Is there a complete gap above band 1 of a square lattice with plane group p4mm?

An atom in the infinite continuum has H = −∇² + V with

V = −6 cos x cos y + 3 (cos 2x cos y + cos x cos 2y) + 3 cos 2x cos 2y.

Lengths are in units of a/2π and energies of (2πħ/a)²/2m, for a square of side a. Reciprocal vectors G = (h, j) have integer entries, and |G|² = h² + j². Bound Δ = min E₂(k) − max E₁(k), over the whole Brillouin zone of the primitive cell.

Bounds are rounded outwards (lower ones down, upper ones up), and squared distances are rounded up. Percentages and bounds on Δ come from the printed numbers, unless marked “before rounding” or “by slope”.

Term by term V ≥ −(6×1 + 3×2 + 3×1) = −15, and subdividing the cell proves V ≥ v = −9.01. Treated as separate oscillators (uncertified), the wells give Δ ≈ 4.2.

well at (in units of π) | per primitive cell | V | curvatures κ | quanta √(2κ) | lowest level
(1, 1) | 1 | −9.00 | 9.00, 9.00 | 4.24, 4.24 | −4.76
(0, 0.46) | 4 | −6.19 | 13.8, 23.6 | 5.25, 6.87 | −0.13

Symmetry and time reversal leave 1/8 of the zone, a triangle with corners Γ = (0, 0), X = (1/2, 0) and M = (1/2, 1/2), where |k|² ≤ 1/2. Plane waves up to a cutoff give upper bounds. On the rest H(k) ≥ d(G) = (|G| − |k|max)² − 9.01. If every d exceeds −1.9, subtracting Σ V|G⟩⟨G|V/(d + 1.9) over them (Schur) gives a lower matrix, whose levels below −1.9 are lower bounds at every k. Where a coarse search puts the edges, the two matrices give:

G² up to | waves | least d | E₁ at M | E₂ at X
2 | 9 | (√4 − 0.707)² − 9.01 ≈ −7.3 | ≤ −2.58, no lower bound | ≤ −1.21, no lower bound
5 | 21 | (√8 − 0.707)² − 9.01 ≈ −4.5 | ≤ −4.26, no lower bound | ≤ −1.50, no lower bound
13 | 45 | (√16 − 0.707)² − 9.01 ≈ 1.8 | [−4.97, −4.73] | [−2.08, −1.95]
29 | 97 | (√32 − 0.707)² − 9.01 ≈ 15.5 | [−4.78686, −4.78662] | [−1.9846, −1.9808]
53 | 177 | (√58 − 0.707)² − 9.01 ≈ 38.7 | [−4.78677, −4.78676] | [−1.98305, −1.98303]

With 177 waves, the symmetry points and corners show that Δ ≤ −1.98 + 4.79 = 2.81:

k | levels for V = 0 | E₁ | E₂
Γ | 0, 1 (×4) | [−4.79, −4.78] | [−1.99, −1.98]
X | 1/4 (×2) | [−4.79, −4.78] | [−1.99, −1.98]
M | 1/2 (×4) | [−4.79, −4.78] | [−1.98, −1.97]

In between, use that H(k) − |k|² is affine in k. Cut the domain into six cells and freeze the lowest state of each centre. Its energy is at least E₁ and convex in k, so the corners prove E₁ ≤ −4.75:

corners | top Ritz value there
Γ, (1/4, 0), (1/4, 1/4) | −4.75, −4.77, −4.75
(1/4, 0), (3/8, 1/8), (1/4, 1/4) | −4.76, −4.77, −4.76
(1/4, 0), X, (3/8, 1/8) | −4.76, −4.76, −4.77
(1/4, 1/4), X, (1/2, 1/4) | −4.75, −4.75, −4.77
(1/4, 1/4), (1/2, 1/4), (3/8, 3/8) | −4.76, −4.76, −4.77
(3/8, 3/8), (1/2, 1/4), M | −4.77, −4.76, −4.76

For E₂, cut the domain afresh, and in each cell add to the lower matrix a large multiple of the projector on the centre's lowest state. That has rank one, so the least eigenvalue μ is still at most E₂. For any point c, μ − |k − c|² is concave in k, so its least value at the corners bounds the whole cell. With rounded entries this gives E₂ ≥ −2.03:

corners | μ there | c | squared distance to c | least difference
Γ, (1/4, 0), (1/4, 1/4) | −1.99, −1.99, −1.99 | (0.13, 0.13) | 0.04, 0.04, 0.03 | −2.03
(1/4, 0), (3/8, 1/8), (1/4, 1/4) | −1.99, −1.99, −1.99 | (0.25, 0.13) | 0.02, 0.02, 0.02 | −2.01
(1/4, 0), X, (3/8, 1/8) | −1.99, −1.99, −1.99 | (0.38, 0) | 0.02, 0.02, 0.02 | −2.01
(1/4, 1/4), (3/8, 1/8), (1/2, 1/4) | −1.99, −1.99, −1.99 | (0.38, 0.25) | 0.02, 0.02, 0.02 | −2.01
(1/4, 1/4), (1/2, 1/4), M | −1.99, −1.99, −1.98 | (0.38, 0.35) | 0.03, 0.03, 0.04 | −2.02
(3/8, 1/8), X, (1/2, 1/4) | −1.99, −1.99, −1.99 | (0.5, 0.13) | 0.02, 0.02, 0.02 | −2.01

Conversely, E₁ ≥ −4.78677 at M and E₂ ≤ −1.98303 at X, so Δ ≤ 2.80374. The slack is the distance to that, as a share of its size. Now bisect the worst cell repeatedly, each half keeping its parent's bound if that is better. Here the corner values and distances aren't rounded. For comparison, the last column uses only that √(E + 9.01) has slope at most 1 in k, with at least as many cells.

cells | max E₁ ≤ | min E₂ ≥ | Δ ≥ | slack | time | Δ ≥, by slope
1 + 1 | −4.64 | −2.11 | 2.53 | 9.8% | 22 ms | −0.71
6 + 6 | −4.752 | −2.014 | 2.738 | 2.3% | 0.1 s | 1.05
24 + 24 | −4.778 | −1.990 | 2.788 | 0.56% | 0.6 s | 1.92
100 + 100 | −4.7846 | −1.9840 | 2.8006 | 0.11% | 2.4 s | 2.36
400 + 400 | −4.78625 | −1.98309 | 2.80316 | 0.021% | 9.6 s | 2.58

So 2.80316 ≤ Δ ≤ 2.80374, and the gap is complete. Before rounding, the cutoff's uncertainty in the two levels behind the upper bound makes up 2.1% of this interval. The cells that could still hold the edges are too spread out to locate them. The oscillator estimate is about 1.5 times the gap.

The same proof at other depths gives:

V scaled by | max E₁ | min E₂ | Δ
0.25 | [−0.28, −0.27] | [−0.03, −0.02] | [0.24, 0.26]
0.5 | [−1.59, −1.57] | [−0.57, −0.56] | [1.00, 1.03]
0.75 | [−3.13, −3.11] | [−1.24, −1.23] | [1.87, 1.90]
1 | [−4.78677, −4.78625] | [−1.98309, −1.98303] | [2.80316, 2.80374]